Effective mass along ∇x from the ground state's density, in a body-centred cubic lattice with space group Im3̄m

In the infinite continuum, H = −∇² + (∇²√ρ)/√ρ has ground state √ρ, where

ρ = 1 + 0.25 C₁
C₁ = cos 3x cos y + cos 3x cos z + cyclic

For small k along ∇x the lowest band is φ|k|². Bound φ = m/m*, which is also a mean-field condensate's superfluid fraction at this density. “+ cyclic” adds the two images, under x → y → z → x, of all the terms before it in its sum.

Bounds are rounded outwards (lower ones down, upper ones up). Percentages come from the printed numbers.

For periodic u, the state √ρ exp(iκ(x + u)) has energy κ²J, where J = ⟨ρ|∇(x + u)|²⟩ is a mean over the cell. The best u is exact to order κ², so φ = min J. Subdivision and a term-by-term estimate prove 0.15 ≤ ρ ≤ 2.5, so φ ≥ 0.15. By Cauchy–Schwarz, any conserved current also gives a lower bound. A uniform one gives φ ≥ 1/⟨1/ρ⟩ ≥ 0.87, and straight streamlines (Leggett) the mean of each line's harmonic mean, φ ≥ 0.92. At fixed x, ρ averages to 1, so no u(x) improves on φ ≤ 1.

Any u has a residual r = ∇·ρ∇(x + u), and correcting it would lower J by exactly ⟨r (−∇·ρ∇)⁻¹ r⟩. Replacing ρ there by its extremes puts the minimum between J − R/0.15 and J − R/2.5, where R = ⟨r (−∇²)⁻¹ r⟩. These 22 waves are needed, with −∇²f = tf:

wave | t | mean square
f₁ = sin 3x cos y + sin 3x cos z | 10 | 1/2
f₂ = sin x cos 3y + sin x cos 3z | 10 | 1/2
f₃ = sin x cos y + sin x cos z | 2 | 1/2
f₄ = sin 2x | 4 | 1/2
f₅ = sin 2x cos 2y + sin 2x cos 2z | 8 | 1/2
f₆ = sin 3x cos 2y cos z + sin 3x cos y cos 2z | 14 | 1/4
f₇ = sin 2x cos 3y cos z + sin 2x cos y cos 3z | 14 | 1/4
f₈ = sin x cos 3y cos 2z + sin x cos 2y cos 3z | 14 | 1/4
f₉ = sin 3x cos 3y + sin 3x cos 3z | 18 | 1/2
f₁₀ = sin 4x cos 2y + sin 4x cos 2z | 20 | 1/2
f₁₁ = sin 2x cos 4y + sin 2x cos 4z | 20 | 1/2
f₁₂ = sin 3x cos 3y cos 2z + sin 3x cos 2y cos 3z | 22 | 1/4
f₁₃ = sin 2x cos 3y cos 3z | 22 | 1/8
f₁₄ = sin 4x cos 3y cos z + sin 4x cos y cos 3z | 26 | 1/4
f₁₅ = sin 3x cos 4y cos z + sin 3x cos y cos 4z | 26 | 1/4
f₁₆ = sin x cos 4y cos 3z + sin x cos 3y cos 4z | 26 | 1/4
f₁₇ = sin 4x cos 4y + sin 4x cos 4z | 32 | 1/2
f₁₈ = sin 6x | 36 | 1/2
f₁₉ = sin 6x cos y cos z | 38 | 1/8
f₂₀ = sin x cos 6y cos z + sin x cos y cos 6z | 38 | 1/4
f₂₁ = sin 6x cos 2y + sin 6x cos 2z | 40 | 1/2
f₂₂ = sin 2x cos 6y + sin 2x cos 6z | 40 | 1/2

∇x·∇C₁ = −3 f₁ − f₂. So u = 0 has r = −0.75 f₁ − 0.25 f₂ and R = 0.75²×(1/2)/10 + 0.25²×(1/2)/10 ≈ 0.03125, giving 0.791 ≤ φ ≤ 0.988, which gains nothing from below. Next vary u in f₁ and f₂.

−∇·(C₁∇f₁) = f₅ + (7/2) f₆ + (7/2) f₇ + (9/2) f₉ + (5/2) f₁₀ + (5/2) f₁₁ + (11/2) f₁₂ + (13/2) f₁₄ + (13/2) f₁₅ + 4 f₁₇ + 9 f₁₈ + 19 f₁₉ + 5 f₂₁
−∇·(C₁∇f₂) = (1/2) f₃ + f₄ − f₅ − (7/2) f₇ + (7/2) f₈ + (5/2) f₁₀ − (5/2) f₁₁ + 11 f₁₃ + (13/2) f₁₄ + (13/2) f₁₆ + 4 f₁₇ + (19/2) f₂₀ + 5 f₂₂

With coefficients c₁ and c₂, J = 1 + 0.75 c₁ + 0.25 c₂ + 5 c₁² + 5 c₂². Near its minimum, u = −0.075 f₁ − 0.025 f₂ has J ≈ 0.9688 and
r = 0.003125 f₃ + 0.00625 f₄ + 0.0125 f₅ + 0.065625 f₆ + 0.04375 f₇ + 0.021875 f₈ + 0.084375 f₉ + 0.0625 f₁₀ + 0.03125 f₁₁ + 0.103125 f₁₂ + 0.06875 f₁₃ + 0.1625 f₁₄ + 0.121875 f₁₅ + 0.040625 f₁₆ + 0.1 f₁₇ + 0.16875 f₁₈ + 0.35625 f₁₉ + 0.059375 f₂₀ + 0.09375 f₂₁ + 0.03125 f₂₂.
Then R ≈ 0.00213 (its largest parts being 20% from f₁₉, 19% from f₁₈ and 12% from f₁₄), so 0.954 ≤ φ ≤ 0.968. The best u has the symmetry of ∇x·∇ρ, and all such waves up to a cutoff give:

symmetrized waves in u | J ≤ | φ ≥ | φ ≤ | width/(1 − φ) | time
7 with t ≤ 10 | 0.969 | 0.954 | 0.968 | 42% | 0.9 ms
17 with t ≤ 20 | 0.9683 | 0.9576 | 0.9677 | 30% | 0.9 ms
42 with t ≤ 38 | 0.9667 | 0.9648 | 0.9666 | 5.3% | 1 ms
94 with t ≤ 70 | 0.96642 | 0.96592 | 0.96639 | 1.4% | 2 ms
209 with t ≤ 122 | 0.966322 | 0.966279 | 0.966320 | 0.12% | 22 ms
462 with t ≤ 214 | 0.9663133 | 0.9663098 | 0.9663131 | 0.0098% | 27 ms

So 1.0348612 ≤ m*/m ≤ 1.0348649. Second order in ρ − 1 gives 1 − 0.03125, which is provably too high, by about 7.2% of 1 − φ.

Changing the modulation gives:

ρ | second order | certified φ
1 + 0.125 C₁ | 0.9922 | [0.9920, 0.9921]